Quantum free energy of scalar vibrations on a three-dimensional net with coordination 3, 4, 5 and 6 at T = 1/10

The infinite net has sites A, B, C and D in each cell (r₁,r₂,r₃). The bonds are A–B(−1,0,0), A–D, A–D(0,0,−1), A–D(0,−1,−1), B–C, B–C(0,−1,0), C–D, C–D(0,1,0), C–D(0,0,−1) and their translates, where a bare letter means cell 0. Each site has one displacement u, with mass 1. Bonds have energy ½κ(u − u′)², with κ = 1 on every bond. With ħ and Boltzmann's constant 1, bound W, the excess of the quantum over the classical free energy per mode.

Bounds are rounded outwards (lower ones down, upper ones up), and the gaps between them come from the printed numbers.

W is the mean of g = T ln(sinh y/y), y = 5√x, over the eigenvalues x = ω² of D, the matrix of force constants. As a sum of T ln(1 + x/ν²) over Matsubara frequencies ν, g(x) has derivatives of alternating sign. The absolute entries of D map the site weights (4, 2, 5, 7) to (39, 20, 50, 69), at most 10 times as much, so x ≤ 10.

Summing the squares in a row of Dᵏ gives the diagonal of D²ᵏ.
At A, D²: 4² + 4×1² = 20; D⁴: 20² + 3×10² + 7² + 3×2² + 11×1² = 772; D⁶: 117² + 3×87² + 43² + 3×30² + 3×15² + 6×14² + 2×12² + 4×4² + 2×3² + 11×2² + 12×1² = 43222.
At B, D²: 3² + 3×1² = 12; D⁴: 12² + 2×8² + 7² + 2² + 9×1² = 334; D⁶: 59² + 2×57² + 43² + 28² + 4×14² + 3×13² + 2×11² + 4² + 2×3² + 11×2² + 15×1² = 14238.
At C, D²: 5² + 5×1² = 30; D⁴: 30² + 3×11² + 2×8² + 5×2² + 9×1² = 1420; D⁶: 199² + 2×104² + 103² + 2×57² + 3×30² + 2×29² + 4×16² + 3×15² + 2×12² + 2×5² + 4² + 2×3² + 12×2² + 11×1² = 84852.
At D, D²: 6² + 6×1² = 42; D⁴: 42² + 3×11² + 3×10² + 7×2² + 7×1² = 2462; D⁶: 315² + 2×104² + 103² + 3×87² + 6×33² + 28² + 4×14² + 3×13² + 2×5² + 4×4² + 2×3² + 12×2² + 8×1² = 162970.

For k = 0, 1, …, the moments mₖ = ⟨xᵏ⟩ begin 1, 9/2, 26, 345/2, 1247, 19109/2, 152641/2, 1257475/2. The means of (10 − x)xᵏ begin 11/2, 19, 175/2, 478, 5831/2, 38449/2.

A Gauss, Radau or Lobatto rule replaces the spectrum by a few weighted nodes with the same moments up to order K, fixing none, one or both ends of x's range as nodes. The others are the roots of a polynomial that is orthogonal under the weight which vanishes at those ends. The rule integrates a Hermite interpolant of g, whose remainder has one sign, so rules with a node at 0 give lower bounds and the others upper bounds.
K = 1: Lobatto gives (11/20) g(0) + (9/20) g(10), so W ≥ 0.556.
   Gauss gives g(9/2), so W ≤ 0.756.
K = 2: Radau gives (23/104) g(0) + (81/104) g(52/9), so W ≥ 0.688.
   Radau gives (121/144) g(38/11) + (23/144) g(10) ≈ 0.5353 + 0.1974, so W ≤ 0.733.
K = 3: Lobatto gives (481/3500) g(0) + 0.76477 g(175/38) + (401/4100) g(10) ≈ 0 + 0.58610 + 0.12086, so W ≥ 0.706.
   Gauss, from the roots of 23x² − 222x + 401, gives 0.5674 g(2.406) + 0.4326 g(7.246) ≈ 0.2845 + 0.4398, so W ≤ 0.725.
K = 4: Radau, from the roots of 401x² − 4506x + 10663, gives 0.07615 g(0) + 0.6167 g(3.388) + 0.30713 g(7.8491) ≈ 0 + 0.3879 + 0.3279, so W ≥ 0.7158.
   Radau, from the roots of 481x² − 3866x + 5703, gives 0.43445 g(1.947) + 0.51193 g(6.091) + 0.053622 g(10) ≈ 0.1886 + 0.4676 + 0.0663, so W ≤ 0.7225.
K = 5: Lobatto, from the roots of 5703x² − 54278x + 106489, gives 0.050165 g(0) + 0.51139 g(2.7655) + 0.39983 g(6.752) + 0.03861 g(10) ≈ 0 + 0.28145 + 0.38923 + 0.04771, so W ≥ 0.7183.
   Gauss, from the roots of 203x³ − 3023x² + 12559x − 12935, gives 0.31230 g(1.5447) + 0.50158 g(4.8609) + 0.18612 g(8.4860) ≈ 0.1154 + 0.3978 + 0.2083, so W ≤ 0.7215.
K = 6: Radau, from the roots of 103480x³ − 1697409x² + 8159714x − 10753127, gives 0.02946 g(0) + 0.3901 g(2.162) + 0.4368 g(5.496) + 0.1436 g(8.745) ≈ 0 + 0.1819 + 0.3742 + 0.1637, so W ≥ 0.7198.
   Radau, from the roots of 106840x³ − 1403391x² + 5101806x − 4583113, gives 0.25185 g(1.3450) + 0.46524 g(4.2041) + 0.25842 g(7.5864) + 0.02449 g(10) ≈ 0.08432 + 0.33643 + 0.27020 + 0.03026, so W ≤ 0.7213.

Gaps are relative to the last row's midpoint, W ≈ 0.721, and some odd K are skipped.
K | W ≥ | W ≤ | gap/W
6 | 0.7198 | 0.7213 | 0.21%
7 | 0.72032 | 0.72103 | 0.098%
8 | 0.72057 | 0.72095 | 0.053%
10 | 0.72074 | 0.72087 | 0.018%
12 | 0.720793 | 0.720834 | 0.0057%
14 | 0.720810 | 0.720826 | 0.0022%
16 | 0.7208161 | 0.7208217 | 0.00078%
These rules and 16 exact moments took 0.2 s. The Wigner–Kirkwood series begins 15/8 − 325/36 + 71875/756 − 3896875/3024 ≈ −1201, with growing terms. Over a range of T, K = 8 gives:
T | W ≥ | W ≤
2/5 | 0.379608 | 0.379610
1/5 | 0.563182 | 0.563216
1/10 | 0.72057 | 0.72095
1/20 | 0.83336 | 0.83436
1/40 | 0.9068 | 0.9084

The derivatives of √x and ln x alternate too, so the K = 16 rules put the zero-point energy per mode at 1.01644 ≤ ⟨ω⟩/2 ≤ 1.01672. For the classical free energy T⟨ln(ω/T)⟩ they give only the upper bound 0.2959, since the lower rule has a node at ω = 0.